Rotating before bounding: a compass model on a triangle with a tail

Each site has a spin ½ with Pauli matrices X, Y, Z, and a string is a product of these. Enclose the lowest eigenvalue E₀ of
  (a) H = X₁X₂ + 2Y₁Y₃ + 2Z₂Z₃ + X₃X₄
  (b) H = −3X₁X₂ − 3Z₁Z₃ − 3Y₂Y₃ − X₃X₄

Bounds, including intermediate ones, are rounded outwards (lower ones down, upper ones up). Percentages come from the rounded numbers as printed.

(a) A sum Σ aP of mutually anticommuting strings squares to Σ a², so it is at least −√(Σ a²). Splitting the terms into such groups,
  2Z₂Z₃ + 2Y₁Y₃ + X₃X₄ ≥ −√(4 + 4 + 1) = −3
  X₁X₂ ≥ −1
and E₀ ≥ −4.

A unitary U = exp(iθG/2) keeps the spectrum but changes this bound, so G and θ can be chosen to improve it. A string P that anticommutes with G becomes U†PU = cP + i·sPG, where c = cos θ and s = sin θ. G = X₁Y₂Z₃ with c = 0.96, s = −0.28 sends
  X₁X₂ → 0.96X₁X₂ + 0.28Z₂Z₃, 2Z₂Z₃ → 1.92Z₂Z₃ − 0.56X₁X₂, X₃X₄ → 0.96X₃X₄ − 0.28X₁Y₂Y₃X₄
and gives H′ = 0.4X₁X₂ + 2.2Z₂Z₃ + 2Y₁Y₃ + 0.96X₃X₄ − 0.28X₁Y₂Y₃X₄.

Grouping again,
  0.4X₁X₂ − 0.28X₁Y₂Y₃X₄ ≥ −0.489
  2.2Z₂Z₃ + 2Y₁Y₃ + 0.96X₃X₄ ≥ −3.125
so E₀ ≥ −3.614.

For an upper bound, use the original H and take these blocks side by side (unnormalized, with Z = 1 on ↑):
  |↑↑↑⟩ + 3|↑↑↓⟩ + |↑↓↓⟩ − |↓↑↑⟩ − 3|↓↓↑⟩ − |↓↓↓⟩ on sites 1, 2 and 3, with ⟨X₃⟩ = 6/11, ⟨X₁X₂⟩ = ⟨Y₁Y₃⟩ = −6/11, ⟨Z₂Z₃⟩ = −7/11
  |↑⟩ − |↓⟩ on site 4, with ⟨X₄⟩ = −1
A term's mean is the product of its parts' means in the blocks. This gives ⟨H⟩ = −6/11 + 2·(−6/11) + 2·(−7/11) + (6/11)·(−1) = −38/11 ≤ −3.4545.

Hence −3.614 ≤ E₀ ≤ −3.4545, a gap of 4.6% of the trial energy's depth below the spectrum's mean (at 0). Numerically (uncertified) E₀ ≈ −3.4641, so the lower bound has 94% of the slack.

(b) Grouping the terms,
  −3X₁X₂ − 3Z₁Z₃ − 3Y₂Y₃ ≥ −√(9 + 9 + 9) = −3√3
  −X₃X₄ ≥ −1
and E₀ ≥ −1 − 3√3 ≥ −6.1962.

G = Y₁X₂Z₃ with c = 0.6, s = 0.8 sends
  −3X₁X₂ → −1.8X₁X₂ + 2.4Z₁Z₃, −3Z₁Z₃ → −1.8Z₁Z₃ − 2.4X₁X₂, −X₃X₄ → −0.6X₃X₄ − 0.8Y₁X₂Y₃X₄
and gives H′ = −4.2X₁X₂ + 0.6Z₁Z₃ − 3Y₂Y₃ − 0.6X₃X₄ − 0.8Y₁X₂Y₃X₄.
G = Y₁Z₂X₄ with c = 0.96, s = 0.28 sends
  0.6Z₁Z₃ → 0.576Z₁Z₃ + 0.168X₁Z₂Z₃X₄, −3Y₂Y₃ → −2.88Y₂Y₃ + 0.84Y₁X₂Y₃X₄, −0.8Y₁X₂Y₃X₄ → −0.768Y₁X₂Y₃X₄ − 0.224Y₂Y₃
and gives H″ = −4.2X₁X₂ + 0.576Z₁Z₃ + 0.168X₁Z₂Z₃X₄ − 3.104Y₂Y₃ + 0.072Y₁X₂Y₃X₄ − 0.6X₃X₄.

Grouping again,
  −4.2X₁X₂ + 0.576Z₁Z₃ − 3.104Y₂Y₃ ≥ −5.255
  −0.6X₃X₄ + 0.168X₁Z₂Z₃X₄ + 0.072Y₁X₂Y₃X₄ ≥ −0.628
so E₀ ≥ −5.883.

For an upper bound, use the original H and take these blocks side by side:
  3|↑↑↑⟩ − 2|↑↑↓⟩ − 2|↑↓↑⟩ + 2|↓↑↓⟩ + 2|↓↓↑⟩ − 3|↓↓↓⟩ on sites 1, 2 and 3, with ⟨X₃⟩ = −12/17, ⟨X₁X₂⟩ = 12/17, ⟨Z₁Z₃⟩ = 9/17, ⟨Y₂Y₃⟩ = 8/17
  |↑⟩ − |↓⟩ on site 4, with ⟨X₄⟩ = −1
This gives ⟨H⟩ = −3·(12/17) − 3·(9/17) − 3·(8/17) − (−12/17)·(−1) = −99/17 ≤ −5.8235.

Hence −5.883 ≤ E₀ ≤ −5.8235, a gap of 1.0% of the trial energy's depth below the spectrum's mean (at 0). Numerically E₀ ≈ −5.8310, so the lower bound has 87% of the slack.